Delsarte–Yudin bounds for 53 particles on the sphere S² with the long-range repulsion −r³

N = 53 classical particles lie on the unit sphere in ℝ³, and r is the chord between two. The energy E sums −r³ over all 1378 pairs, and E₀ is its minimum. Particles may coincide.

Bounds, including those on the energy's second difference in N, are rounded outwards (lower ones down, upper ones up) after allowing for numerical error, which can move even a round value. Gaps and the slack on the trial come from the printed bounds, and shares of the slack are rounded so that they add up.

With t = x·y = 1 − r²/2, a pair has f(t) = −(2 − 2t)^(3/2). The zonal polynomials of S² are P₁ = t, P₂ = (3t² − 1)/2, P₃ = (5t³ − 3t)/2, P₄ = (35t⁴ − 30t² + 3)/8, P₅ = (63t⁵ − 70t³ + 15t)/8, … By the addition theorem, each structure factor S_k = 1 + (2/53) Σ_pairs P_k(t) is a sum of squares. For h = Σ c_k P_k,
E = 1404.5 c₀ − 26.5 h(1) + Σ_pairs (f − h) + 26.5 Σ_(k≥1) c_k S_k,
so E₀ ≥ 1404.5 c₀ − 26.5 h(1) if h ≤ f and c₁, c₂, … ≥ 0. Numerically f = −3.20 + 4.11 P₁ − 0.762 P₂ − 0.0970 P₃ − 0.0288 P₄ − 0.0117 P₅ − 0.00570 P₆ + … The negative P₂ term rules out h = f.

Linear programs find h, and interval arithmetic proves h ≤ f. The dual optimum (uncertified) gives a particle w partners at each contact point t, and its first negative S_k shows the least degree worth trying next.
degree | t (w) with w ≥ 0.01 | f(t) | lower bound | next S_k ≤ −0.002 (k ≤ 30) | seconds
1 | −1 (26.5), 1 (25.5) | −8, 0 | −5618.01 | – | 0.01

The best of 300 descents puts the particles on 2 sites, to within r = 0.02: 1 site holding 27 and 1 site holding 26. Pairs of sites lie at t = −1 (×1). Its S_k start 0.019, 53, 0.019, 53, 0.019, 53. Its verified energy gives −5618.01 ≤ E₀ ≤ −5615.99. Random positions average −4410, so the correlation energy (the amount that the upper bound saves) is 1206. Relative to the correlation energy, the gap is 0.17% at degree 1.

A short certificate is exactly
h = −4.0001 + 4 P₁,
with h ≤ f proved on 17 subintervals. It has h(1) = −0.0001 against f(1) = 0, so E₀ ≥ −5618.14. Its slack on the trial is 2.15. From unrounded values, S₁ supplies 93.6% of that. The table shares out the rest, assigning the trial's pairs to the nearest local minimum of f − h.
t | P₁ | f | h | pairs | share of slack
−1 | −1 | −8.0000 | −8.0001 | 702 | 3.3%
1 | 1 | 0 | −0.0001 | 676 | 3.1%

The same h gives E₀ ≥ −2.00005N² + 0.00005N for every N.
N | lower | trial's sites × occupancy | upper
51 | −5202.13 | 1×26 + 1×25 | −5199.99
52 | −5408.133 | 2×26 | −5407.999
53 | −5618.14 | 1×27 + 1×26 | −5615.99
54 | −5832.144 | 2×27 | −5831.999
55 | −6050.15 | 1×28 + 1×27 | −6047.99
With the best bounds for 53, this puts E₀(54) − 2E₀(53) + E₀(52) between −8.3 and −3.9.

Must particles come close? If all pairs have r ≥ r₀, h ≤ f is only needed there, and degree 30 gives E ≥ −5617.20 for r₀ = 0.02 and E ≥ −5613.02 for r₀ = 0.05. The last exceeds the upper bound, so every ground state has a pair with r < 0.05.